The quadrupole polarizability of a Coulomb tail with a modified core, in three dimensions

One particle moves in the 3D continuum with H = −½∇² + V and V = 1/r − 3/(r + 1/2). The positive function ψ = (1 + 2r) exp(−r) solves Hψ = Eψ with E = −1/2, and so is the ground state. For W = r² P₂(cos θ), bound α = 2⟨Wψ|(H − E)⁻¹|Wψ⟩/⟨ψ|ψ⟩ from both sides, using only averages in ψ. Bounds are rounded outwards. Widths are taken from the printed bounds; other table entries, intermediate steps and diagnostics use unrounded values.

As an exception, percentages come from the printed numbers.

The density ψ² has ⟨r²⟩ = 123/19, ⟨r³⟩ = 825/38, ⟨r⁴⟩ = 3195/38, ⟨r⁵⟩ = 28035/76 and ⟨r⁶⟩ = 34335/19. With u = rψ′/ψ, ⟨u²r²⟩ = 1935/38, ⟨u²r³⟩ = 945/4 and ⟨u²r⁴⟩ = 22995/19, and by parts ⟨2urᵏ⟩ = −(k + 3)⟨rᵏ⟩. The angular factor Y = P₂(cos θ) has mean square 1/5, and −r²∇²Y = 6Y.

For a trial response Fψ, the energy above E is ½⟨|∇F|²⟩, so Hylleraas's principle reads α ≥ ⟨4FW − |∇F|²⟩. With F = f(r)Y this is (1/5)⟨4fr² − f′² − 6f²/r²⟩. The best multiple of r² gives Kirkwood's α ≥ (1/5)×(3195/19)²/(1230/19) = 136107/1558 ≈ 87.36. Adding r³ gives the matrix [1230/19, 4950/19; 4950/19, 47925/38] and source v = (3195/19, 28035/38), so f = 1417r²/982 + 2113r³/7365 and α ≥ (1/5)×(4238256/9329) = 4238256/46645 ≈ 90.861.

From above, take any flow J that carries the induced charge, −∇·(ψ²J) = 2ψ²W. Then ⟨4FW − |∇F|²⟩ = ⟨|J|² − |J − ∇F|²⟩, so α ≤ ⟨|J|²⟩ (Thomson's principle), with no need for a gap. For J = aY r̂ + br∇Y, any a(r) fixes 6b = 2r³ + ra′ + (2 + 2u)a, and α ≤ (1/5)⟨a² + 6b²⟩. A purely angular flow gives α ≤ (2/15)⟨r⁶⟩ = 4578/19 ≈ 241.0. For a = cr, the bound is (1/30)[137340/19 − 2×(12780/19)c + Bc²], with B = 4×(1935/38) − 15×(123/19) = 2025/19. At c = 284/45 it is α ≤ 28342/285 ≈ 99.45. Two terms have B = [2025/19, 8055/19; 8055/19, 37665/19] and the source 4v, so a = 7337r/2812 + 2617r²/2812 and α ≤ 4856601/53428 ≈ 90.900.

With n terms on each side (powers 2, 3, 4, 5, … in f, and one lower in a):
n | ms | α ≥ | α ≤ | width/α
1 | 1 | 87.3 | 99.5 | 13%
2 | 3 | 90.861 | 90.900 | 0.043%
3 | 4 | 90.879 | 90.890 | 0.012%
4 | 7 | 90.8835 | 90.8872 | 0.0041%
6 | 17 | 90.88526 | 90.88586 | 0.00066%
8 | 27 | 90.88550 | 90.88564 | 0.00015%
12 | 68 | 90.885564 | 90.885576 | 1.3×10⁻⁵%

Before rounding, the width is exactly ⟨|J − ∇F|²⟩. The flow accounts for 71% of it at n = 1 and 37% at n = 2. Kirkwood's value, 136107/1558, is 3.9% too low. Read backwards with the last row, Unsöld's α ≤ 2⟨W²⟩/Δ limits the gap Δ from E to this channel's spectrum to at most 0.3701. The continuum is 1/2 above E, so the channel holds a bound state.